The critical coupling of a well with an algebraic tail in five dimensions

(a) A particle in five dimensions has H = p² − λv, with ħ = 1, v = y³ and y = 1/(1 + r²). Enclose the coupling λ₁ above which it has a negative level.
(b) Enclose the coupling λ₁ above which it has a negative level with angular momentum ℓ = 3. The rest is as in (a).

Bounds are rounded outwards (lower ones down, upper ones up). Gaps and percentages come from the rounded numbers as printed.

(a) The lowest state f is radial. Here ∇²f = f″ + 4f′/r, with weight r⁴. Below, f, g, h and both sides of the rule for −∇² carry an unwritten factor y^(3/2), which gives the zero-energy decay. Let G invert f ↦ −∇²f; here −∇² takes yⁿ to (4n + 6)[(n + 5/2)yⁿ⁺² − nyⁿ⁺¹]. Then 1/λ₁ is the top eigenvalue of the positive Birman–Schwinger operator K = Gv. The trace of K is ∫rv dr/3 = 1/12, so λ₁ ≥ 12.

For f > 0 and g = Kf, −∇²g = vf, so Barta's inequality and the Rayleigh quotient of g give inf f/g ≤ λ₁ ≤ ∫vfg/∫vg². Integrals use ∫yⁿ⁺¹/∫yⁿ = (2n + 1)/(2(n + 3)) with that factor squared and the weight, in units of ∫y².

With f = 1, vf = y³ and g = (1/105)h, where h = 2 + 3y.
  (2 + 3y)(f/g − 21) = 63 − 63y = 63(1 − y) ≥ 0
  ∫vfh = 1 + 7/8 = 15/8
  ∫vh² = 2 + 7/2 + 27/16 = 115/16
So λ₁ ≥ 21 and λ₁ ≤ 105·(15/8)/(115/16) = 630/23 < 27.392.

With f = 2 + 3y, vf = 2y³ + 3y⁴ and g = (1/63)h, where h = 4 + 6y + 3y².
  (4 + 6y + 3y²)(f/g − 121/5) = 146/5 + 219y/5 − 363y²/5 = (1 − y)(144/5 + 363y/5) + 2/5 ≥ 0
  ∫vfh = 4 + 7 + 9/2 + 297/256 = 4265/256
  ∫vh² = 8 + 14 + 45/4 + 297/64 + 429/512 = 19829/512
So λ₁ ≥ 121/5 = 24.2 and λ₁ ≤ 63·(4265/256)/(19829/512) < 27.102.

So 24.200 ≤ λ₁ ≤ 27.102, a gap of 11% of λ₁ itself. Numerically (uncertified) λ₁ ≈ 27.0530. On the same scale the lower bounds 12.000, 21.000 and 24.200 miss it by 56%, 22% and 11%, and the upper bounds 27.392 and 27.102 by 1.3% and 0.18%.

(b) Writing ψ = r³Yf(r), with Y a spherical harmonic, makes f a radial function in 11 dimensions, with ∇²f = f″ + 10f′/r and weight r¹⁰. Below, f, g, h and both sides of the rule for −∇² carry an unwritten factor y^(9/2), which gives the zero-energy decay. Let G invert f ↦ −∇²f; here −∇² takes yⁿ to (4n + 18)[(n + 11/2)yⁿ⁺² − nyⁿ⁺¹]. The trace of K is ∫rv dr/9 = 1/36, so λ₁ ≥ 36.

Integrals use ∫yⁿ⁺¹/∫yⁿ = (2n + 7)/(2(n + 9)) with that factor squared and the weight, in units of ∫y².

With f = 1, vf = y³ and g = (1/1287)h, where h = 2 + 9y.
  (2 + 9y)(f/g − 117) = 1053 − 1053y = 1053(1 − y) ≥ 0
  ∫vfh = 1 + 39/16 = 55/16
  ∫vh² = 2 + 39/4 + 405/32 = 781/32
So λ₁ ≥ 117 and λ₁ ≤ 1287·(55/16)/(781/32) = 12870/71 < 182.

With f = 2 + 9y, vf = 2y³ + 9y⁴ and g = (1/585)h, where h = 4 + 18y + 27y².
  (4 + 18y + 27y²)(f/g − 131) = 646 + 2907y − 3537y² = (1 − y)(630 + 3537y) + 16 ≥ 0
  ∫vfh = 4 + 39/2 + 135/4 + 20655/896 = 71951/896
  ∫vh² = 8 + 39 + 675/8 + 20655/224 + 78489/1792 = 479153/1792
So λ₁ ≥ 131 and λ₁ ≤ 585·(71951/896)/(479153/1792) < 176.

So 131 ≤ λ₁ ≤ 176, a gap of 26% of λ₁ itself. Numerically (uncertified) λ₁ ≈ 172.0. On the same scale the lower bounds 36, 117 and 131 miss it by 79%, 32% and 24%, and the upper bounds 182 and 176 by 5.8% and 2.3%.